Barta bounds for the 2pπ level of NHe⁸⁺ at R = 1.2

An electron in ℝ³ has H = −½Δ − 7/r_A − 2/r_B in atomic units, with A and B fixed 1.2 apart. With ξ = (r_A+r_B)/1.2 and η = (r_B−r_A)/1.2, 2pπ is ρe^(iφ)f(ξ)g(η), in cylindrical ρ and φ, where f has no node and g has no node. We enclose its energy E without any integral.

Bounds are rounded outwards (lower ones down, upper ones up). Gaps come from the printed bounds.

The atomic ψ = ρe^(iφ)exp(−(7/2)r_A) has Hψ/ψ = −49/8 − 2/r_B, which has no floor. With both cusps, ρe^(iφ)exp(−(7/2)r_A − r_B) has Hψ/ψ = −53/8 − (7/2)cos θ, where AB subtends θ at the electron, so −81/8 ≤ E ≤ −25/8.

For E = −(25/18)p², 2r_Ar_B(H−E) acts on fg as the sum of
X = −(ξ²−1)∂² − 4ξ∂ + p²(ξ²−1) − 10.8ξ and Y = −(1−η²)∂² + 4η∂ + p²(1−η²) − 6η.
X's lowest eigenvalue α and Y's lowest β grow with p and cancel at 2pπ, so α + β ≥ 0 at some p proves E ≥ −(25/18)p². By Barta's inequality they lie within the ranges of Xf/f and Yg/g for positive trial functions.

From below, take p = 2.39, t = (ξ−1)/(ξ+1) in [0,1), and f = (ξ+1)^(0.26) e^(−2.39ξ)h(t). Then Xf/f has the term (4.78×2.26 − 10.8)ξ ≥ 0.0028, and the rest is −1.763 − 0.328t − [t(1−t)²h″ + (2 − 11.04t − 0.52t²)h′]/h. Put h = exp(∫v dt) with v = 0.03. That makes the rest
−1.823 + 0.003t + 0.017t² − 0.0009t³,
which runs from −1.823 at t = 0 to −1.804 at 1. Adding the ξ term's 0.0028, α ≥ −1.82.
Put g = exp(∫v dη) with v = 1.57 + 0.55η. Then Yg/g = 5.712 − 6η − 5.712η² − (1−η²)(3.015 + 1.727η + 0.303η²) + 4η(1.57 + 0.55η)
= 2.697 − 1.447η − 0.800η² + 1.727η³ + 0.303η⁴,
whose turning and end values are 1.920 at η = −1, 3.046 at −0.41, 1.947 at 0.64 and 2.480 at 1. So β ≥ 1.92, α + β ≥ 0.1, and E ≥ −(25/18)(2.39)² ≥ −7.94. Here and below, coefficients are shown rounded, but each step and value uses the exact ones.

From above, take p = 2.345, and f = (ξ+1)^(0.3) e^(−2.345ξ)h(t). Then Xf/f has the term (4.69×2.3 − 10.8)ξ ≤ −0.013, and the rest is −2.007 − 0.39t − [t(1−t)²h″ + (2 − 10.78t − 0.6t²)h′]/h. Put h = exp(∫v dt) with v = 0.03. That makes the rest
−2.067 − 0.0675t + 0.0198t² − 0.0009t³,
which runs from −2.0670 at t = 0 to −2.1156 at 1. Adding the ξ term's −0.013, α ≤ −2.080.
Put g = exp(∫v dη) with v = 1.84 + 0.17η. Then Yg/g = 5.4990 − 6η − 5.4990η² − (1−η²)(3.5556 + 0.6256η + 0.0289η²) + 4η(1.84 + 0.17η)
= 1.9434 + 0.7344η − 1.2923η² + 0.6256η³ + 0.0289η⁴,
whose turning and end values are −0.6800 at η = −1, 2.0712 at 0.41, 2.0325 at 0.89 and 2.0400 at 1. So β ≤ 2.072, α + β ≤ −0.008, and E ≤ −(25/18)(2.345)² ≤ −7.637.

At p = 2.39, α's floor −1.82 becomes −2.09 without the coefficient 0.03. At p = 2.39, β's floor 1.92 becomes −3.80 without the coefficient 1.57 and −0.28 without the coefficient 0.55. Without (ξ+1)^(0.26), Xf/f would fall like −1.24ξ and give no bound.

Tuning p and the polynomials in the two exponents, of the listed degrees in t and η, gives these bounds on E. It starts from a fit to the finite-difference results below. The slack is how far the floors lie under α and β at the true p.
degrees | lower | upper | gap/(−E) | slack under α, β | time
0, 0 | −21.1 | −4.2 | 220% | 0.3, 8 | 2 ms
0, 1 | −10.2 | −7.5 | 35% | 0.3, 2 | 20 ms
1, 2 | −7.84 | −7.66 | 2.3% | 0.0002, 0.2 | 50 ms
1, 3 | −7.714 | −7.682 | 0.42% | 0.0002, 0.03 | 60 ms
2, 4 | −7.6915 | −7.6885 | 0.039% | 4×10⁻⁶, 0.002 | 70 ms
3, 6 | −7.68976 | −7.68959 | 0.0022% | <10⁻⁶, 7×10⁻⁵ | 70 ms
4, 8 | −7.6897100 | −7.6897011 | 0.00012% | <10⁻⁶, 6×10⁻⁶ | 0.1 s

Finite differences, uncertified, give E ≈ −7.68971 and α = −β ≈ −2.048. At degree 2, the best Yg/g touches its floor at −1.00 (weight 0.08) and 0.64 (weight 0.92), the weights being the Lagrange multipliers of the search for the highest floor. As a distribution these have ⟨η⟩ = 0.51 and ⟨η²⟩ = 0.46, against the true 0.56 and 0.41.